Stability against breakup of charges (−1, −1, −1, +3, −1) of masses (2, 2, 2, 1, 1) in a plane

Five point charges move in a continuous plane, with H = Σ pᵢ²/2mᵢ + Σᵢ<ⱼ qᵢqⱼ/rᵢⱼ and ħ = 1. Particles 1 to 5 have charges −1, −1, −1, +3, −1 and masses 2, 2, 2, 1, 1. E is the bottom of the spectrum, at zero total momentum. No exclusion principle is imposed, as if identical particles were bosons or all had different internal states. Labels such as 14 name groups of particles. Is there a bound state, and by how much?

All bounds are rounded outwards (lower ones down, upper ones up). Percentages come from the printed numbers and, except the first trial function's, are rounded down.

By the HVZ theorem the continuum starts at the lowest breakup into two fragments. A trial energy proves binding only against lower bounds on those. A fragment with no attraction counts as 0, and a pair with attraction −g/r and ν = 1/mᵢ + 1/mⱼ has −2g²/ν. Triples are bounded below by a verified local energy (Barta) or by their pairs, and quadruples by a splitting into triples. Upper bounds come from Gaussians or from their own breakups. Rounded outwards:
14, 24, 34: g = 3, ν = 1.5, energy −12
45: g = 3, ν = 2, energy −9
124, 134, 234: [−20.9223, −20.8546], at least 73% below its pair 14
145, 245, 345: [−18.0474, −17.9850], at least 49% below its pair 14
1234: [−27.2074, −25.8408]
1245, 1345, 2345: [−24.5540, −23.5671]

The breakups, up to symmetry, are:
fragments | their charges | energy
1234 + 5 | 0, −1 | [−27.2074, −25.8408]
1245 + 3 | 0, −1 | [−24.5540, −23.5671]
124 + 35 | +1, −2 | [−20.9223, −20.8546]
145 + 23 | +1, −2 | [−18.0474, −17.9850]
125 + 34 | −3, +2 | −12
123 + 45 | −3, +2 | −9
1235 + 4 | −4, +3 | 0
The lowest is 1234 + 5.

A first trial function is exp(−Σ aᵢⱼrᵢⱼ²), with a₁₄ = a₂₄ = a₃₄ = 3.7, a₄₅ = 0.024 and the rest zero. Its kinetic energy is Σaν ≈ (3 × 3.7 × 1.5 + 0.024 × 2) ≈ 16.70. Each ⟨1/r⟩ is √(2π/Ω), where Ω is the pair's resistance in a network of conductances aᵢⱼ: Ω₁₂ = Ω₁₃ = Ω₂₃ = 0.5405, Ω₁₄ = Ω₂₄ = Ω₃₄ = 0.2703, Ω₁₅ = Ω₂₅ = Ω₃₅ = 41.94, Ω₄₅ = 41.67. The potential energy is 3 × 3.410 − 9 × 4.821 + 3 × 0.3871 − 3 × 0.3883 ≈ −33.16. The total, about −16.46, is 40% short of −27.2074.

Sums of such Gaussians, symmetrized and with every aᵢⱼ locally optimized as a random search adds terms, under a growing cap on their widths, give in ball arithmetic the upper bounds U. Margins are relative, and rounded down.
Gaussians | U | margin below −27.2074 | below −25.8408 (no proof) | seconds
1 | −22.11 | −18.8% | −14.5% | 0.09
4 | −25.50 | −6.28% | −1.32% | 0.4
12 | −25.80 | −5.18% | −0.158% | 1.2
35 | −26.0585 | −4.23% | 0.842% | 2.7
100 | −26.0900 | −4.11% | 0.964% | 8.0
300 | −26.0939 | −4.10% | 0.979% | 39

The best U is 0.25 below the fragments' own upper bound, but two upper bounds prove nothing. Binding stays unproved until 1234 + 5 can be shown to lie above −26.0939. A separate splitting of H into triples gives E ≥ −29.323, so the binding energy is at most 3.49.

In the last trial state (⟨1/r⟩ is rounded so as to raise the energy, and ⟨r⟩ is uncertified):
pairs | qᵢqⱼ | ⟨1/r⟩ | ⟨r⟩ | ⟨r⟩ of the pair alone
12, 13, 23 | +1 | 4.0958 | 0.406 | –
14, 24, 34 | −3 | 6.9253 | 0.302 | 0.250
15, 25, 35 | +1 | 1.9518 | 1.02 | –
45 | −3 | 2.6672 | 0.967 | 0.333